Sum-rule bounds on the polarizability of BeCl₂

BeCl₂ is linear, in the order Cl–Be–Cl along z. It has Cl–Be = 1.81 Å. Ĥ is the Coulomb Hamiltonian of 10 electrons (28 more are frozen) in 10 orbitals: 5σu² 2πu⁴ 2πg⁴ of Hartree–Fock (RHF) in aug-cc-pVDZ, and the 5 virtual combinations spanning their coupled response to an electric field along z. Its rounded integrals define a finite-basis problem, not the continuum one. Energies are in Eh, with totals counted from E(RHF) = −933.812 Eh. The Fock levels are 5σu −0.550 (90% on Cl), 2πu −0.496 (88% on Cl), 2πg −0.474 (100% on Cl), v₁ 0.142, v₂ 0.160 (75% on Be) and v₃ 0.346. Percentages are uncertified weights of orbitals on sets of like atoms and, below, of vectors in excitations i → a of the RHF determinant (only the largest are listed).

ψ is the lowest of 2584 ¹Ag states (in D₂h). An excited state n, at ω above it, has strength s = |⟨n|Z|ψ⟩|², where Z sums the electrons' coordinates. Bound α_zz = 2Σs/ω in atomic units, from the sums m_k = Σsωᵏ, which are expectation values in ψ, and a sharp floor under ω. Bounds are rounded outwards. Widths are taken from the printed bounds; other table entries, intermediate steps and diagnostics use unrounded values.

Z takes ψ into 2484 excited ¹B₁u states, as 52% 2πg → v₁, 31% 5σu → v₂ and 15% 2πu → v₃. The lowest (94% 2πg → v₁) has ω ≥ Δ = 0.362. Both ψ and Δ come from an untimed diagonalization, and are then verified. The sums are m₀ = 9.92451, m₁ = 4.79876, m₂ = 2.44043 and m₃ = 1.35760. Putting every ω at Δ gives Unsöld's α_zz ≤ 2m₀/Δ = 19.849/0.362 ≈ 54.9. The mean is a₁ = m₁/m₀ = 0.48353, so by convexity α_zz ≥ 19.849/0.48353 ≈ 41.0. With the variance b₁² = m₂/m₀ − a₁² ≈ 0.01210, the worst case is a 2×2 matrix with elements a₁, b₁ and a* that has one level at Δ. That needs a* = 0.362 + 0.01210/(0.48353 − 0.362) ≈ 0.4616, so α_zz ≤ 19.849/(0.48353 − 0.01210/0.4616) ≈ 43.5. From m₃ the true element is a₂ ≈ 0.9952, and 19.849/(0.48353 − 0.01210/0.9952) ≈ 42.10 is a lower bound again. In general the sums through m_2k fix k Lanczos steps, and α_zz = 2m₀/(a₁ − b₁²/(a₂ − b₂²/…)). As the derivatives of 1/ω alternate in sign, this is too low when cut off after a_k (Gauss), and too high when closed by the a* that puts a pole at Δ (Radau):
k | a_k | b_k | a* | α_zz ≥ | ≤ | width/middle
1 | 0.4835 | 0.1100 | 0.4616 | 41.0 | 43.5 | 5.9%
2 | 0.9952 | 0.4652 | 0.7675 | 42.10 | 42.55 | 1.1%
3 | 1.255 | 0.4952 | 0.8652 | 42.338 | 42.426 | 0.21%
4 | 1.789 | 0.7848 | 1.029 | 42.373 | 42.396 | 0.054%
5 | 2.074 | 0.9661 | 1.255 | 42.3817 | 42.3885 | 0.016%

The 5 steps take 33 ms. At k = 2, Gauss puts the rounded strengths 9.521 at 0.461 and 0.404 at 1.018, and Radau 2.594 at 0.362, 7.236 at 0.515 and 0.095 at 1.369. The uncertified spectrum's main lines are 3.58 at 0.403 (89% 2πg → v₁), 5.20 at 0.489 (92% 5σu → v₂) and 1.03 at 0.661 (95% 2πu → v₃). Radau's pole at Δ gives 34% of its bound, but that level is dark. The upper side has 36% of the unrounded slack. The oscillator strengths sum to 2m₁ = 9.60, against 10 active electrons.

For comparison, coupled Hartree–Fock with all electrons and all of aug-cc-pVDZ gives α_zz = 47.5 (uncertified). At a frequency ν < 0.362, 2/ω becomes 1/(ω − ν) + 1/(ω + ν). At k = 5, the ν² coefficient of α_zz lies in [205.74, 206.48], and α_zz(ν) in:
ν | k = 1 | k = 2 | k = 5
0.11 | [43.2, 46.7] | [44.61, 45.35] | [45.036, 45.056]
0.22 | [51.7, 61.0] | [54.3, 57.2] | [55.67, 55.87]
0.33 | [76.8, 173.7] | [85.6, 132.6] | [95.2, 105.7]